H in a tube of radius 8, m = 2: a lower bound from the local energy, built term by term

An electron moves at distance r from a charge 1 fixed at the origin, and at distance ρ from the z axis. A hard wall confines it to ρ ≤ 8. E is the lowest level with angular momentum 2 about the z axis. In atomic units
  H = −∇²/2 + V, with V = −1/r.
A large variational calculation gives E ≈ 0.026170 (computed). The task is to prove a lower bound without a basis set.

The configurations are 0 ≤ ρ ≤ r with ρ ≤ 8. The lowest state is unique and has no nodes beyond those that its symmetry forces, so it is χ times a function of r and ρ, where χ = (x + iy)². As ∇²χ = 0, ∇²(χf) = χΔf, where Δf = ∇²f + 2∇χ·∇f/χ. Then
  |∇r|² = 1, |∇ρ|² = 1, ∇r·∇ρ = ρ/r, Δr = 6/r, Δρ = 5/ρ.

The local energy of φ = χ exp(−S) is
  W = Hφ/φ = V + ΔS/2 − |∇S|²/2.
For any state ψ of this form, integration by parts gives ⟨ψ|H − W|ψ⟩ = ∫|∇ψ − ψ∇φ/φ|²/2 ≥ 0, so E ≥ inf W (Barta's inequality). Here S must be finite inside the region. It may have cusps, but no kink across a surface, which would add a delta function to W. W is concave in the coefficients of S, so optimizing them is a convex problem with one constraint for each configuration, and only a few constraints are active. Adding a multiple of f to S changes W at the rate Δf/2 − ∇S·∇f. It can raise the best bound by at most its coefficient times the sum of these rates, weighted by the active constraints' Lagrange multipliers. Limits are for ε → 0⁺. Where W diverges, the constraint is that its leading coefficient is not negative, and the rates are those of that coefficient. The rates use the printed coefficients. Multipliers and optimized values are only computed. The multipliers add up to 1, apart from those where W diverges, and negligible ones are left out. “Proved” means that W ≥ the bound, with its denominators cleared, was verified rigorously for all configurations by Bernstein subdivision. Proved bounds are rounded down, and the gaps and their percentages come from the bounds and E as printed.

Start with S = αr + β ln(64 − ρ²), for which
  W = (3α − 1)/r − α²/2 − 6β/(64 − ρ²) + 2αβρ²/(r(64 − ρ²)) − 2(β² + β)ρ²/(64 − ρ²)².
With β = −1 and α = 0.34, E ≥ 0.0126 is proved, which leaves a gap of 0.014 to the computed E.
At the optimum, the active constraints are:
  (1) r = 5.03, ρ = 5.03 (perpendicular to the axis): multiplier 1
  (2) r = 8, ρ = 8 − ε (at the wall, perpendicular to the axis): ε²W → −β²/2 − β/2, multiplier 0.068
Constraint (1) lies on r = ρ, where
  W = (3α − 1)/ρ − 6β/(64 − ρ²) − 2βρ²/(64 − ρ²)² − (α − 2βρ/(64 − ρ²))²/2.

Each new term comes from a scan of simple ones, with constants sized from the variational wave function. Every candidate in turn is added, with all the coefficients roughly optimized, and one is picked by how much of the gap it closes, with a penalty for a long Δf. The other candidates shown are sampled afterwards, favouring those that gain, but leaving out any that beat it or nearly tie. Pairs of the candidates shown are tried too, though some may be skipped. A pair is kept only if it looks clearly better than those tried that include the term picked and have no tiny coefficient. The search also tries dropping a term that it added earlier, or changing any constant in it. These tries are reported only when they are adopted.

Round 1. About 70 candidates are tried for a term γf, including these:
  f = r²/(30 + r²), Δf = 180(70 + r²)/(30 + r²)³.
  f = ρ⁴/(10 + r²), Δf = 32ρ²/(10 + r²) − 30ρ⁴/(10 + r²)² + 8r²ρ⁴/(10 + r²)³.
  f = ρ³/r², Δf = 21ρ/r² − 18ρ³/r⁴.
  f = ρ⁴/r, Δf = 32ρ²/r − 12ρ⁴/r³.
With all the coefficients optimized again:
  f | rates at (1), (2) | weighted sum | best γ | bound
  r²/(30 + r²) | −0.0085, 0 | −0.0085 | −0.40 | 0.0157
  ρ⁴/(10 + r²) | −0.32, 0 | −0.32 | −0.0052 | 0.0143
  ρ³/r² | −0.30, 0 | −0.3 | −0.024 | 0.0187
  ρ⁴/r | 4.8, 0 | 4.8 | 0.000076 | 0.0131
Keep ρ³/r², so that S = αr + β ln(64 − ρ²) + γρ³/r².
With γ = −0.024, β = −1 and α = 0.369, E ≥ 0.0185 is proved, which leaves a gap of 0.0077.
At the optimum, the active constraints are:
  (1) r = 5.73, ρ = 5.73 (perpendicular to the axis): multiplier 0.67
  (2) r = 4.2, ρ = 3.1 (at 48° to the axis): multiplier 0.33
  (3) r = 8, ρ = 8 − ε (at the wall, perpendicular to the axis): ε²W → −β²/2 − β/2, multiplier 0.048
  (4) r = 1.6ε, ρ = ε (at the origin, at 39° to the axis): εW → 15α/8 + 11175γ/4096 − 5/8, multiplier 0.021

Round 2. About 70 candidates are tried for a term δf, including these:
  f = ρ⁶, Δf = 60ρ⁴.
  f = ρ²/(5 + r)², Δf = 12/(5 + r)² − 20ρ²/(r(5 + r)³) + 6ρ²/(5 + r)⁴.
  f = ρ²/(30 + r²), Δf = 12/(30 + r²) − 22ρ²/(30 + r²)² + 8r²ρ²/(30 + r²)³.
  f = ρ⁶/r⁵, Δf = 60ρ⁴/r⁵ − 60ρ⁶/r⁷.
  f = ρ⁴/(2 + r)², Δf = 32ρ²/(2 + r)² − 28ρ⁴/(r(2 + r)³) + 6ρ⁴/(2 + r)⁴.
  f = ρ, Δf = 5/ρ. It makes εW → 5δ/2 at r = 1 + ε, ρ = ε, so on its own it needs δ ≥ 0.
With all the coefficients optimized again:
  f | rates at (1), (2), (3), (4) | weighted sum | best δ | bound
  ρ⁶ | 5900, 2100, 0, 0 | 4600 | 0.00000033 | 0.0197
  ρ²/(5 + r)² | −0.020, 0.030, 0, 0 | −0.0035 | −0.14 | 0.0188
  ρ²/(30 + r²) | −0.041, 0.054, 0, 0 | −0.0097 | −0.20 | 0.0194
  ρ⁶/r⁵ | −0.71, 0.85, 0, 1.7 | −0.16 | −0.0022 | 0.0189
  ρ⁴/(2 + r)² | −1.7, 2.1, 0, 0 | −0.45 | no gain (meaning under about 1% of what is left to gain)
  ρ | −0.28, 0.45, 0, 2.5 | 0.013 | no gain
Some of their pairs, including the one that looked best, as δf + ηg:
  f | g | best δ, η | bound
  ρ²/(5 + r)² | ρ²/(30 + r²) | 1.1, −0.81 | 0.0210
  ρ⁶ | ρ²/(30 + r²) | 0.00000021, −0.18 | 0.0202
  ρ⁶ | ρ⁴/(2 + r)² | 0.00000030, −0.0010 | 0.0200
  ρ²/(5 + r)² | ρ | −1.3, 0.052 | 0.0199
Keep ρ²/(5 + r)² and ρ²/(30 + r²), so that S = αr + β ln(64 − ρ²) + γρ³/r² + δρ²/(5 + r)² + ηρ²/(30 + r²).
With η = −0.8, δ = 1.1, γ = −0.008, β = −1 and α = 0.371, E ≥ 0.0208 is proved, which leaves a gap of 0.0054.
At the optimum, the active constraints are:
  (1) r = 6.3, ρ = 6.3 (perpendicular to the axis): multiplier 0.53
  (2) r = 3.42, ρ = 2.95 (at 60° to the axis): multiplier 0.4
  (3) r = 4.2, ρ = 2.6 (at 38° to the axis): multiplier 0.07
  (4) r = 8, ρ = 8 − ε (at the wall, perpendicular to the axis): ε²W → −β²/2 − β/2, multiplier 0.0016

Round 3. About 60 candidates are tried for a term ζf, including these:
  f = ρ⁶/r⁵.
  f = r²ρ²/(10 + r²), Δf = 12r²/(10 + r²) + 22ρ²/(10 + r²) − 30r²ρ²/(10 + r²)² + 8r⁴ρ²/(10 + r²)³.
  f = r²ρ²/(30 + r²), Δf = 12r²/(30 + r²) + 22ρ²/(30 + r²) − 30r²ρ²/(30 + r²)² + 8r⁴ρ²/(30 + r²)³.
  f = ρ⁴/(2 + r)³, Δf = 32ρ²/(2 + r)³ − 42ρ⁴/(r(2 + r)⁴) + 12ρ⁴/(2 + r)⁵.
With all the coefficients optimized again:
  f | rates at (1), (2), (3), (4) | weighted sum | best ζ | bound
  ρ⁶/r⁵ | −0.867, 1.01, 0.603, 0 | −0.013 | no gain
  r²ρ²/(10 + r²) | −4.4, 3.1, 3.3, 0 | −0.86 | −0.00041 | 0.0213
  r²ρ²/(30 + r²) | −3.3, 2.1, 2.2, 0 | −0.76 | −0.00040 | 0.0213
  ρ⁴/(2 + r)³ | −0.41, 0.29, 0.28, 0 | −0.082 | −0.020 | 0.0219
Keep ρ⁴/(2 + r)³, so that S = αr + β ln(64 − ρ²) + γρ³/r² + δρ²/(5 + r)² + ηρ²/(30 + r²) + ζρ⁴/(2 + r)³.
With ζ = −0.02, η = −0.7, δ = 0.83, γ = 0.002, β = −1 and α = 0.379, E ≥ 0.0217 is proved, which leaves a gap of 0.0045.
At the optimum, the active constraints are:
  (1) r = 4.35, ρ = 3.56 (at 55° to the axis): multiplier 0.37
  (2) r = 6.04, ρ = 6.04 (perpendicular to the axis): multiplier 0.35
  (3) r = 3.3, ρ = 3.3 (perpendicular to the axis): multiplier 0.15
  (4) r = 1/ε, ρ = 0 (far away, along the axis): W → −α²/2 − 3β/32, multiplier 0.13
  (5) r = 8, ρ = 8 − ε (at the wall, perpendicular to the axis): ε²W → −β²/2 − β/2, multiplier 0.073

Round 4. The term ρ³/r² now adds little, as the others alone can reach 0.0219.
Drop it, so that S = αr + β ln(64 − ρ²) + δρ²/(5 + r)² + ηρ²/(30 + r²) + ζρ⁴/(2 + r)³.
With ζ = −0.02, η = −0.8, δ = 1.07, β = −1 and α = 0.379, E ≥ 0.0218 is proved, which leaves a gap of 0.0044.
At the optimum, the active constraints are:
  (1) r = 4.26, ρ = 3.56 (at 57° to the axis): multiplier 0.4
  (2) r = 6.1, ρ = 6.1 (perpendicular to the axis): multiplier 0.35
  (3) r = 3.3, ρ = 3.3 (perpendicular to the axis): multiplier 0.13
  (4) r = 1/ε, ρ = 0 (far away, along the axis): W → −α²/2 − 3β/32, multiplier 0.12
  (5) r = 8, ρ = 8 − ε (at the wall, perpendicular to the axis): ε²W → −β²/2 − β/2, multiplier 0.067

Round 5. About 60 candidates are tried for a term γf, including these:
  f = ρ⁴/r³, Δf = 32ρ²/r³ − 30ρ⁴/r⁵.
  f = ρ⁴/r.
  f = ρ²/(10 + r²), Δf = 12/(10 + r²) − 22ρ²/(10 + r²)² + 8r²ρ²/(10 + r²)³.
  f = ln(100 + r²), Δf = 14/(100 + r²) − 4r²/(100 + r²)².
  f = ρ³/r, Δf = 21ρ/r − 10ρ³/r³.
  f = ρ⁴, Δf = 32ρ².
With all the coefficients optimized again:
  f | rates at (1), (2), (3), (4), (5) | weighted sum | best γ | bound
  ρ⁴/r³ | 0.611, −0.638, −0.157, 0, 0 | 0.00069 | no gain
  ρ⁴/r | 22, −29, 18, 0, 0 | 0.99 | no gain
  ρ²/(10 + r²) | 0.036, −0.048, −0.0048, 0, 0 | −0.0030 | −0.096 | 0.0221
  ln(100 + r²) | 0.023, −0.024, 0.034, 0, 0 | 0.0052 | 0.56 | 0.0228
  ρ³/r | 3.3, −4.3, 2.5, 0, 0 | 0.14 | 0.00059 | 0.0220
  ρ⁴ | 127, −133, 108, 0, 0 | 18 | no gain
Keep ln(100 + r²), so that S = αr + β ln(64 − ρ²) + δρ²/(5 + r)² + ηρ²/(30 + r²) + ζρ⁴/(2 + r)³ + γ ln(100 + r²).
With γ = 0.6, ζ = −0.04, η = −0.5, δ = 0.68, β = −1 and α = 0.335, E ≥ 0.0226 is proved, which leaves a gap of 0.0036.

In all, S = 0.335r − ln(64 − ρ²) + 0.68ρ²/(5 + r)² − 0.5ρ²/(30 + r²) − 0.04ρ⁴/(2 + r)³ + 0.6 ln(100 + r²)
gives E ≥ 0.0226. The gap is 26% of the first one. Optimized, all the terms give 0.0228, and leaving out one that was added earlier would give:
  without ρ²/(5 + r)²: 0.0224
  without ρ²/(30 + r²): 0.0217
  without ρ⁴/(2 + r)³: 0.0199